Lehmann's bounds on four ¹Σ⁺ levels of He₄H₂⁸⁺ (line, R = 1.25 bohr)

Two electrons move in the continuum around fixed nuclei: He(1), He(2), H(1), He(3), H(2) and He(4) lie on a line in that order, with spacing R, where R = 1.25. In atomic units Ĥ = h₁ + h₂ + 1/r₁₂, with h = −∇²/2 − 2/r_He(1) − 2/r_He(2) − 1/r_H(1) − 2/r_He(3) − 1/r_H(2) − 2/r_He(4). Energies omit the nuclear repulsion, 4·2/1.25 + 4/1.25 + 1/2.5 + 2/2.5 + 2·4/2.5 + 2·2/3.75 + 4/3.75 + 2/5 + 4/5 + 4/6.25 ≈ 17.973. The point group is C∞v, of whose rotations about the z axis only multiples of 45° are used to sort the states. In the sector ¹Σ⁺ (totally symmetric), the levels are E₀ ≤ E₁ ≤ …, with each multiplet counted once. Enclose the lowest few together.

Energy bounds are rounded outwards (lower ones and ρ down, upper ones up), and certified gaps are rounded up. Heights above E₀ and their percentages come from the printed bounds.

The states of h below −2.51 are counted by the eigenvalues above 1 of its Birman–Schwinger kernel. Expanding that in 2310 Sturmians, with a bound on the rest, shows that eigenvalue number 17 is at most 0.986, so there are only 16: 8×σ + 3×π + δ. Gaussian orbitals |i⟩ approximate those, and 2×π + σ more allow for correlation. Bounds on their residuals prove h ≥ Σ eᵢ|i⟩⟨i| − 2.51(1 − P), where P projects on all 21. These are the main ones used below, with their radius about the centre of charge, their mean inverse distance from each kind of centre (which shows where they sit) and their e:

orbital | √⟨r²⟩ | ⟨1/r_He(1)⟩ | ⟨1/r_He(2)⟩ | ⟨1/r_H(1)⟩ | ⟨1/r_He(3)⟩ | ⟨1/r_H(2)⟩ | ⟨1/r_He(4)⟩ | e
1σ | 1.91 | 0.87 | 1.67 | 0.86 | 0.62 | 0.34 | 0.23 | −5.995
2σ | 1.45 | 0.45 | 0.66 | 0.77 | 1.72 | 0.75 | 0.38 | −5.741
3σ | 2.62 | 0.67 | 0.49 | 0.63 | 0.53 | 0.83 | 1.00 | −4.851
4σ | 2.78 | 1.03 | 0.67 | 0.55 | 0.54 | 0.55 | 0.88 | −4.676

Without repulsion a configuration has its bare energy, the sum of its e. A state with an electron outside P is only known to lie above −5.995 − 2.51 = −8.505, a ceiling on every bound from these orbitals. Bazley's projection restores part of the repulsion: by Cauchy–Schwarz, 1/r₁₂ is at least the operator that is (Q r₁₂ Q)⁻¹ on a set Q of configurations and 0 elsewhere, so that replacement lowers every level.

Alone in Q, a configuration is lifted by 1/⟨r₁₂⟩, which is less than its true ⟨1/r₁₂⟩, while the others stay at their bare energies. The lowest few are:

sector | configuration | bare | ⟨r₁₂⟩ | bare + 1/⟨r₁₂⟩ | ⟨1/r₁₂⟩
¹Σ⁺ | (1σ)² | −5.995 − 5.995 = −11.990 | 1.488 | −11.32 | 1.00
¹Σ⁺ | 1σ 2σ | −5.995 − 5.741 = −11.736 | 1.859 | −11.20 | 0.849
¹Σ⁺ | (2σ)² | −5.741 − 5.741 = −11.482 | 1.675 | −10.88 | 0.999
¹Σ⁺ | 1σ 3σ | −5.995 − 4.851 = −10.846 | 3.090 | −10.52 | 0.568
¹Σ⁺ | 1σ 4σ | −5.995 − 4.676 = −10.671 | 2.755 | −10.31 | 0.698
¹Σ⁺ | 2σ 3σ | −5.741 − 4.851 = −10.592 | 2.419 | −10.18 | 0.586
¹Σ⁺ | 2σ 4σ | −5.741 − 4.676 = −10.417 | 2.765 | −10.06 | 0.577

That projection supplies a ρ ≤ Eₙ. Take the lowest n Ritz functions ψ of K correlated Gaussians, with upper bounds λ and residuals r = (Ĥ − λ)ψ. If their matrix of (Ĥ − x)(Ĥ − ρ) has k negative eigenvalues, then at least k levels lie between x and ρ, so Eₙ₋ₖ > x. That is Lehmann's bound. Even with half its kinetic energy, h is certified to stay above −10.7. So with T the electrons' kinetic energy and any s > 0, Ĥ + c ≥ (T + s)/2 for c = 21.4 + s/2. Dividing the product by Ĥ + c gives a weighted bound, in which (ρ + c)μ takes the place of ‖r‖² when x is near λ, for a certified μ ≥ 2⟨r|(T + s)⁻¹|r⟩. For comparison, "one by one" estimates the gap from applying that to single functions from the top down, each taking as its ρ the better of the result for the level above and Bazley's bound on it.

¹Σ⁺ has 9·10/2 (σ⊗σ) + 5·6/2 (π⊗π) + 1·2/2 (δ⊗δ) = 61 configurations. With Q made from the lowest orbitals:

orbitals | size of Q | E₀ ≥ | E₁ ≥ | E₂ ≥ | E₃ ≥ | E₄ ≥
1 | 1 | −11.736 | −11.482 | −11.318 | −10.846 | −10.671
2 | 3 | −11.417 | −10.981 | −10.846 | −10.671 | −10.670
3 | 6 | −11.407 | −10.976 | −10.671 | −10.664 | −10.496
4 | 10 | −11.402 | −10.959 | −10.648 | −10.531 | −10.186
7 | 16 | −11.400 | −10.931 | −10.636 | −10.521 | −10.157
11 | 31 | −11.396 | −10.915 | −10.613 | −10.519 | −10.151
16 | 43 | −11.396 | −10.905 | −10.608 | −10.518 | −10.149
18 | 47 | −11.396 | −10.905 | −10.598 | −10.518 | −10.148
21 | 61 | −11.394 | −10.894 | −10.595 | −10.517 | −10.147

Take n = 4, ρ = −10.147, s = 5 and c = 23.9. In brackets is each Ritz value's gap to its weighted lower bound, with both rounded outwards:

K | λ₀ | λ₁ | λ₂ | λ₃ | seconds
8 | −10.922 (no bound) | −10.435 (no bound) | −10.156 (no bound) | −9.968 (no bound) | 0.3
16 | −11.228 (7.801) | −10.648 (7.843) | −10.325 (4.780) | −10.292 (3.407) | 0.7
32 | −11.320 (3.184) | −10.737 (3.664) | −10.447 (2.398) | −10.411 (1.956) | 1.5
64 | −11.364 (0.770) | −10.785 (1.112) | −10.501 (1.154) | −10.464 (1.039) | 4.2
128 | −11.374 (0.058) | −10.801 (0.144) | −10.520 (0.354) | −10.482 (0.366) | 16
256 | −11.3765 (0.0081) | −10.804 (0.020) | −10.524 (0.052) | −10.486 (0.055) | 56

At K = 256, the certified gaps compare with the estimates from the matrix's diagonal alone:

level | ‖r‖²/(ρ − λ) | unweighted gap | μ(ρ + c)/(ρ − λ) | weighted gap | one by one
E₀ | 0.927/1.2295 ≈ 0.75 | 2.6 | 0.000717·13.753/1.2295 ≈ 0.0080 | 0.0081 | 0.018
E₁ | 0.957/0.657 ≈ 1.5 | 2.3 | 0.000908·13.753/0.657 ≈ 0.019 | 0.020 | 0.058
E₂ | 1.06/0.377 ≈ 2.8 | 1.8 | 0.00141·13.753/0.377 ≈ 0.051 | 0.052 | 2.7
E₃ | 1.06/0.339 ≈ 3.1 | 1.7 | 0.00134·13.753/0.339 ≈ 0.054 | 0.055 | 0.054

Unweighted, λ − ‖r‖²/(ρ − λ) is lower for the top function (about −13.59) than for the first (−12.13), and counting down from ρ gives the lowest bound to E₀.

level | leading configurations (uncertified) | best enclosure | height above E₀
E₀ | (1σ)² 47%, 1σ 2σ 37% | [−11.3846, −11.3765] | —
E₁ | (1σ)² 44%, 1σ 2σ 43% | [−10.824, −10.804] | [0.5525, 0.5806] (±2.5%)
E₂ | (2σ)² 32%, 1σ 3σ 32% | [−10.576, −10.524] | [0.8005, 0.8606] (±3.6%)
E₃ | (2σ)² 35%, 1σ 3σ 29% | [−10.517, −10.486] (Bazley's) | [0.8595, 0.8986] (±2.2%)